The fourth D level of four bosons on a centre of charge 6, by projecting the repulsion

Four identical spinless bosons of unit mass and charge −1 move around a fixed charge Z = 6. In the continuum and in atomic units, H = Σᵢ(pᵢ²/2 − 6/rᵢ) + Σᵢ<ⱼ 1/rᵢⱼ. The sector D has L = 2 and even parity, with multiplets at E₁ ≤ E₂ ≤ …. Enclose E₄.

Bounds and ranges are rounded outwards (lower ends down, upper ends up), with levels without repulsion and the blocks' levels rounded down. The shares kept and each step's gap come from the printed numbers.

Without repulsion the orbitals lie at −18/n², and D begins with 1s³3d at −56; 1s³4d at −55.125; 1s³5d at −54.72; 1s³6d at −54.5; 1s³7d at −54.368. So E₄ ≥ −54.5. As Z → ∞ the fourth level becomes 1s³6d. The hydrogenic Slater integrals of 1s³6d, in units of Z, are F⁰ = 5/8 for 1s²; F⁰ = 0.02776, G² = 2.212×10⁻⁴ for 1s6d.

For a projector P on pair functions, Cauchy–Schwarz gives 1/r₁₂ ≥ P(P r₁₂ P)⁻¹P (Bazley). With a single function this replaces ⟨1/r₁₂⟩ by 1/⟨r₁₂⟩. At Z = 6 the six pairs of 1s³6d D are:
pair | number | ⟨1/r₁₂⟩ | ⟨r₁₂⟩ | share kept
1s² S | 3 | F⁰ = 3.750 | 0.3646 | 73%
1s6d D | 3 | F⁰ + G²/5 = 0.1668 | 8.505 | 70%
Summed over pairs, that keeps 8.58 of a repulsion of 11.8.

Let P cover all pairs from 1s, 3d–6d, so that a boson outside this set feels no repulsion. Lower all omitted orbitals of each l to the first of them, written for instance ≥7d (Fox). This comparison Hamiltonian splits into blocks. The inner block, with all four in the set, has 290 states, starting at −46.278, −46.056, −45.922 and −45.385. The others have infinitely degenerate levels. Here are the lowest few, one for each symmetry of the core, which is named by its largest component:
1s³ S + ≥7d: −45.772 − 18/49 ≥ −46.140
1s² S + ≥2p, ≥2p: −33.258 − 18/4 − 18/4 ≥ −42.258
The first undercuts −45.385, so E₄ ≥ −46.140.

Next we add hydrogenic shells or compact orbitals r^(l+j) exp(−12r), j = 0, 1, …, whose one-boson levels are also replaced by lower bounds. Compact (1,1) means one s and one p in all. At each step E₄ lies above the lesser of the two block columns, and below full CI in the same orbitals, all verified in interval arithmetic. Gaps are relative to 10.831, the best CI energy's rise above −54.5, and times leave out the integrals and the other moves.
step | added | states | inner block's fourth level | lowest other block | CI | gap | seconds | other moves tried, and their gaps
1 | 1s, 3d–6d | 290 | −45.385 | S + ≥7d at −46.140 | −41.837 | 40% | 0.4 | –
2 | compact (1,1) | 454 | −44.099 | S + ≥7d at −44.849 | −42.132 | 25% | 0.3 | 7d–8d: 29%
3 | 7d–8d | 1623 | −44.604 | S + ≥9d at −44.704 | −43.164 | 14% | 0.4 | compact (2,2,1): 17%
4 | compact (2,2,1) | 3681 | −44.076 | S + ≥9d at −44.175 | −43.496 | 6.3% | 0.6 | 9d–10d: 13%
5 | compact (3,3,2,1) | 9446 | −43.898 | S + ≥9d at −43.998 | −43.619 | 3.5% | 1.6 | 9d–10d: 5.5%
6 | compact (5,4,3,2) | 23212 | −43.830 | S + ≥9d at −43.930 | −43.664 | 2.5% | 3.9 | 9d–10d: 2.8%
7 | 9d–10d | 37645 | −43.833 | S + ≥11d at −43.856 | −43.669 | 1.7% | 6.0 | compact (7,6,5,4,3): 1.9%
Step 3 moves the limiting block's ≥7d to ≥9d, worth 18(1/49 − 1/81) = 0.145, and the bound, now set by S + ≥9d, gains 0.145. Step 7 moves the limiting block's ≥9d to ≥11d, worth 18(1/81 − 1/121) = 0.0735, and the bound, now set by S + ≥11d, gains 0.074. The block S + ≥11d still limits the last step. Further shells weren't added, within the limits set on the ladder. Thus −43.856 ≤ E₄ ≤ −43.669, from step 7.

These diagnostics are uncertified, and use unrounded values. The last CI state's repulsion of 9.92 comes mainly from the pair symmetries below. The fourth column is the share that the projection misses in each step's own CI state. The last is how far the fourth inner level, whichever state that then is, falls if this symmetry's repulsion is dropped.
symmetry | pairs | repulsion | missed at steps 1–7 | fall
S | 3.00 | 9.66 | 27%, 6.6%, 6.6%, 2.9%, 2.0%, 1.6%, 1.6% | 10.3
D | 3.00 | 0.249 | 25%, 25%, 0.80%, 0.81%, 0.75%, 0.70%, 0.32% | 0.374
In all 0.15 is missed, 99% of it in S pairs, against a last gap of 0.187 that includes a drop of 0.023 to the block S + ≥11d. Traces aside, the CI state (in brackets, the inner block's) has 2.997 (2.997) s, 0.003 (0.002) p and 1.000 (1.000) d bosons, and in unscreened orbitals it includes 58% (57%) 1s³8d, 13% (13%) 1s³6d, 10% (12%) 1s³7d and 9.7% (8.7%) 1s³9d.

The D continuum starts at the lowest S level of three bosons, which a separate calculation puts in [−43.56, −43.55]. So E₄ is bound by 0.10 to 0.31. Step 7's other eigenvalues put E₁ in [−44.214, −44.044], E₂ in [−43.991, −43.825] and E₃ in [−43.889, −43.724]. With the inner block's next level in place of its fourth, the best step gives only E₅ ≥ −43.856, which proves no gap above E₄.

Beyond first order, Δ = E₄ + (109/72)Z² − 1.95841Z lies in [−1.107, −0.919]. Projection and CI at other charges give:
Z = 4 (1s, 2p, 3d–10d + 14 compact): E₄ in [−17.452, −17.298], Δ in [−1.064, −0.909]
Z = 10 (1s, 3d–8d + 25 compact): E₄ in [−132.951, −132.728], Δ in [−1.147, −0.923]